Quantum Max Cut on a graph with 12 vertices and 20 edges, with weights

On 12 qubits, hᵢⱼ = (1 − SWAPᵢⱼ)/2 projects on a singlet. Bound the top eigenvalue λ of Σ w hᵢⱼ over the 20 edges:
w = 3 on 1–12, 6–7
w = 2 on 1–2, 3–4, 3–9, 4–10, 5–6, 7–8, 9–10, 11–12
w = 1 on 1–3, 2–3, 2–11, 4–5, 4–6, 5–8, 7–9, 8–9, 10–11, 10–12

Bounds are rounded outwards (lower ones down, upper ones up). Percentages come from the printed bounds, and the share of λ that the matching achieves is rounded down.

Any state's score bounds λ from below. A maximum cut, {1,3,6,8,10,11} | {2,4,5,7,9,12}, misses 1–3, 4–5, 7–9, 10–11, and scores 28/2 as a product state. Singlets on the matching 1–12, 2–11, 3–4, 5–8, 6–7, 9–10 leave 1/4 on the other edges, and score 12 + 20/4 = 17.

From above, a star of d edges has Σh ≤ (d+1)/2, so the positive parts of 2⟨h⟩ − 1 form a fractional matching. Its dual, yᵢ + yⱼ ≥ w with y = 2 on {6,12} and 1 on {1,2,3,4,7,8,9,10} (0 elsewhere), gives λ ≤ (32 + 12)/2 = 22.

Squares of Hermitian operators are nonnegative, and expand by h² = h and {hᵢⱼ, hᵢₖ} = (hᵢⱼ + hᵢₖ − hⱼₖ)/2. Images are under the 8 symmetries generated by (4 9)(5 8)(6 7) and (1 6)(2 5)(3 4)(7 12)(8 11)(9 10).
  (8 − 5(h₁,₂ + h₁,₁₂) − 2h₁,₃)² = 64 − 37.5(h₁,₂ + h₁,₁₂) − 18h₁,₃ − 5(h₂,₃ + h₃,₁₂) − 12.5h₂,₁₂, weight 33, 4 images
  (7 − 4(h₁,₂ + h₂,₁₁) − 3h₂,₃)² = 49 − 26(h₁,₂ + h₂,₁₁) − 21h₂,₃ − 6(h₁,₃ + h₃,₁₁) − 8h₁,₁₁, weight 16, 4 images
  (5 − h₂,₃ − 3(h₃,₄ + h₃,₉))² = 25 − 6h₂,₃ − 15(h₃,₄ + h₃,₉) − 1.5(h₂,₄ + h₂,₉) − 4.5h₄,₉, weight 10, 4 images
  (10 − h₁,₃ − 2h₂,₃ − 6(h₃,₄ + h₃,₉))² = 100 − 12h₁,₃ − 23h₂,₃ − 57(h₃,₄ + h₃,₉) − h₁,₂ − 3(h₁,₄ + h₁,₉) − 6(h₂,₄ + h₂,₉) − 18h₄,₉, weight 12, 4 images
The weighted sum is ≥ 0, with constant 4×33×64 + 4×16×49 + 4×10×25 + 4×12×100 = 17384. Dropping non-edges, each coefficient of −h should reach 834w:
  1–2, 5–6, 7–8, 11–12: 33×37.5 + 16×26 + 12×1 = 1665.5, short by 2.5 each
  1–3, 4–6, 7–9, 10–12: 33×18 + 16×6 + 12×12 = 834
  1–12, 6–7: 2×33×37.5 = 2475, short by 27 each
  2–3, 4–5, 8–9, 10–11: 33×5 + 16×21 + 10×6 + 12×23 = 837
  2–11, 5–8: 2×16×26 = 832, short by 2 each
  3–4, 3–9, 4–10, 9–10: 2×10×15 + 2×12×57 = 1668
Since h ≤ 1, λ ≤ (17384 + 68)/834 < 20.9257.

Diagonalization certifies 20.04362 ≤ λ ≤ 20.04363. Measured from the lower end, the stars are 9.8% off and these squares 4.4%. At level k of a hierarchy, a semidefinite program finds the best sum of squares of degree-k polynomials in Paulis or swaps:
  Pauli level 1 (15 moments): λ ≤ 26.4275, 32% off
  swap level 1 (243 moments): λ ≤ 20.1085, 0.32% off
  Pauli level 2 (243 moments, 0.2 s): λ ≤ 20.0476, 0.020% off
  swap level 1 plus products of two edges (1064 moments, 2 s): λ ≤ 20.04363, <0.001% off

Uncertified ⟨h⟩ at swap level 1 (in brackets, the top eigenstate), for one edge of each symmetry class: 0.73 (0.74) on 1–2, 0.27 (0.26) on 1–3, 0.77 (0.76) on 1–12, 0.30 (0.27) on 2–3, 0.76 (0.76) on 2–11, 0.74 (0.75) on 3–4. The relaxation puts 4.011 on the 10 pairs within {1,2,3,11,12}, where a total spin ≥ 1/2 allows (5 − 1)(5 + 3)/8 = 4. That constraint with its symmetry images gives 20.0903, closing 28% of the gap.

Total spin 6 scores 0. For each lower total spin S, the top eigenvalue, and its bound from swap level 1 with ⟨hS²⟩ = S(S+1)⟨h⟩ imposed:
  S = 5, irrep [11,1], dimension 12 − 1 = 11: x/2 ≈ 5.108, where x² − 11x + 8 = 0; bound 5.449
  S = 4, irrep [10,2], dimension 66 − 12 = 54: 9.909; bound 10.653
  S = 3, irrep [9,3], dimension 220 − 66 = 154: 14.466; bound 14.855
  S = 2, irrep [8,4], dimension 495 − 220 = 275: 17.051; bound 17.589
  S = 1, irrep [7,5], dimension 792 − 495 = 297: 18.661; bound 19.300
  S = 0, irrep [6,6], dimension 924 − 792 = 132: 20.044; bound 20.109
Only S = 0 has a bound reaching λ.

By the printed squares alone, the matching achieves 17/20.9257 ≥ 81.2% of λ.